30 spin-polarized electrons on Haldane's sphere at 2l = 47 with V₁ repulsion

N = 30 spin-polarized electrons share the 48 orbitals of one Landau level on a sphere, a finite shell with l = 47/2. That is the value 2l = (5/3) N − 3 of the Read–Rezayi ν = 3/5 state. With n_m the number of pairs of angular momentum 2l − m (m odd), and Haldane's pseudopotentials V_m as coefficients,
H = n₁.
Bound the ground-state energy E.

Bounds are rounded outwards (lower ones down, upper ones up), and the certificate's constant down. Gaps come from the printed numbers.

The 24 numbers n_m ≥ 0 sum to 435. Spread evenly over the pair states they give 35.86, the mean energy of all 7.3×10¹² states. The occupations 011111000001111111111000000111111111100000111110 of the L_z orbitals give E ≤ 28.76. An unrestricted determinant (2 s) gives E ≤ 27.33. Gaps to the best upper bound are given as shares of the 8.53 gained below that mean.

Minimizing ⟨H⟩ over mean n_m, under conditions that every state obeys, bounds E from below. The rank-k density multipole has the square G_k = 30 + 2 Σ R_k(m) n_m ≥ 0, where the 6j symbol in R_k(m) = 48(−1)^m{47/2 47/2 47−m; 47/2 47/2 k} makes it a polynomial in x = (47 − m)(48 − m)/1151.5 − 1: R₁ = x, R₂ = (6909 x² + 6 x − 2303)/4600. The 18 holes form h_m = n_m − (1/4) w_m ≥ 0 pairs in a channel of w_m states, so n₁ ≥ 93/4, n₃ ≥ 89/4, n₅ ≥ 85/4 and so on.
The G_k with k ≤ 5 leave the bound at the trivial 0.
With G₁, …, G₆ alone, the minimum 5.82 has n₁ ≈ 5.82, n₃ ≈ 100.23, n₁₁ ≈ 89.73, n₁₃ ≈ 76.59, n₂₅ ≈ 51.17, n₂₇ ≈ 85.81 and n₄₇ ≈ 25.66, where R₆ ≈ −0.327, −0.223, −0.153, −0.305, 0.260, 0.086, 1.000 and G₁ = G₂ = G₃ = G₄ = G₅ = G₆ = 0. Dually, with rounded multipliers, every V_m ≥ 0.1084 + 0.3669 R₁ + 0.5643 R₂ + 0.6694 R₃ + 0.5909 R₄ + 0.3972 R₅ + 0.1699 R₆, and Σ R_k n_m ≥ −15, so E ≥ 435·0.1084 − 15·2.7586 ≥ 5.77.
With G₁, …, G₈ alone, the minimum 12.72 has n₁ ≈ 12.72, n₃ ≈ 82.02, n₉ ≈ 72.99, n₁₁ ≈ 56.18, n₁₉ ≈ 66.37, n₂₁ ≈ 53.97, n₃₁ ≈ 41.94, n₃₃ ≈ 35.86 and n₄₇ ≈ 12.94, where R₈ ≈ −0.457, 0.250, −0.244, 0.036, −0.224, −0.282, 0.160, −0.097, 1.000 and G₁ = G₂ = G₃ = G₄ = G₅ = G₆ = G₇ = G₈ = 0. Dually, again with rounded multipliers, every V_m ≥ 0.1453 + 0.4169 R₁ + 0.6174 R₂ + 0.7021 R₃ + 0.6531 R₄ + 0.5006 R₅ + 0.3055 R₆ + 0.1368 R₇ + 0.0349 R₈, so E ≥ 435·0.1453 − 15·3.3673 ≥ 12.69.
Each row gives the bound, and the multipole that its minimum violates most, both from unrounded n_m.
conditions | E ≥ | gap | worst multipole | time
G_k, k ≤ 5 | 0.00 | 320% | G₆ = −190 | 5 ms
G_k, k ≤ 6 | 5.82 | 252% | G₇ = −167 | 8 ms
G_k, k ≤ 8 | 12.72 | 171% | G₁₁ = −55 | 10 ms
G_k, k ≤ 10 | 12.72 | 171% | G₁₁ = −55 | 20 ms
G_k, k ≤ 12 | 12.83 | 170% | G₁₃ = −79 | 20 ms
G_k, k ≤ 16 | 14.15 | 155% | G₁₇ = −93 | 50 ms
G_k, k ≤ 20 | 16.55 | 126% | G₃₀ = −26 | 0.1 s
G_k, k ≤ 28 | 16.63 | 125% | G₄₁ = −8.0 | 0.3 s
G_k, k ≤ 47 | 16.68 | 125% | all ≥ 0 | 0.3 s
all G_k, holes | 23.25 | 48% | all ≥ 0 | 2 s

A rounded certificate for the full linear program subtracts
h₁
from H, leaving the constant 23.25000 and pair energies ≥ 0.00000. So E ≥ 0 + 23.25000 ≥ 23.25. The best trial state's excess of 4.08 over that sits, by unrounded values, in h₁ (100%).

For cubic O, O†O + OO† has no three-body part, so it constrains the n_m too. Its positivity for O = a†a†a† (T1: 66 blocks up to 8×8, 0.2 s) leaves the bound as it is. Adding O = a†a†a (T2: 70 blocks up to 24×24, 0.6 s) leaves the bound as it is. In all, 23.25 ≤ E ≤ 27.33.

The mean n_m for m ≤ 19 at each optimum, and the structure factor from all the unrounded n_m (uncertified):
m | x | spread evenly | linear program | best trial
1 | 0.88 | 35.86 | 23.25 | 27.33
3 | 0.72 | 34.32 | 46.22 | 37.36
5 | 0.57 | 32.78 | 32.84 | 37.39
7 | 0.42 | 31.24 | 25.00 | 30.32
9 | 0.29 | 29.69 | 24.83 | 26.65
11 | 0.16 | 28.15 | 41.21 | 26.91
13 | 0.03 | 26.61 | 23.17 | 28.00
15 | −0.08 | 25.07 | 20.15 | 27.58
17 | −0.19 | 23.52 | 25.40 | 25.41
19 | −0.29 | 21.98 | 36.36 | 22.50
G_k/30 for k = 1, …, 12, linear program: 0, 0, 0.01, 0.33, 0.14, 0, 0.99, 1.12, 0.57, 1.93, 0, 0.05.
Best trial: 0.03, 0.07, 0.14, 0.21, 0.28, 0.36, 0.94, 0.86, 0.55, 0.52, 0.51, 0.50.

Adding ⟨H⟩ ≤ 27.33 and extremizing each quantity proves that every ground state has 31.08 ≤ ⟨n₃⟩ ≤ 48.74, 1.87 ≤ ⟨G₇⟩ ≤ 54.72 and G₁ ≤ 26.3. As L(L + 1) = 575.75 G₁, its angular momentum is L ≤ 122, out of a possible 270.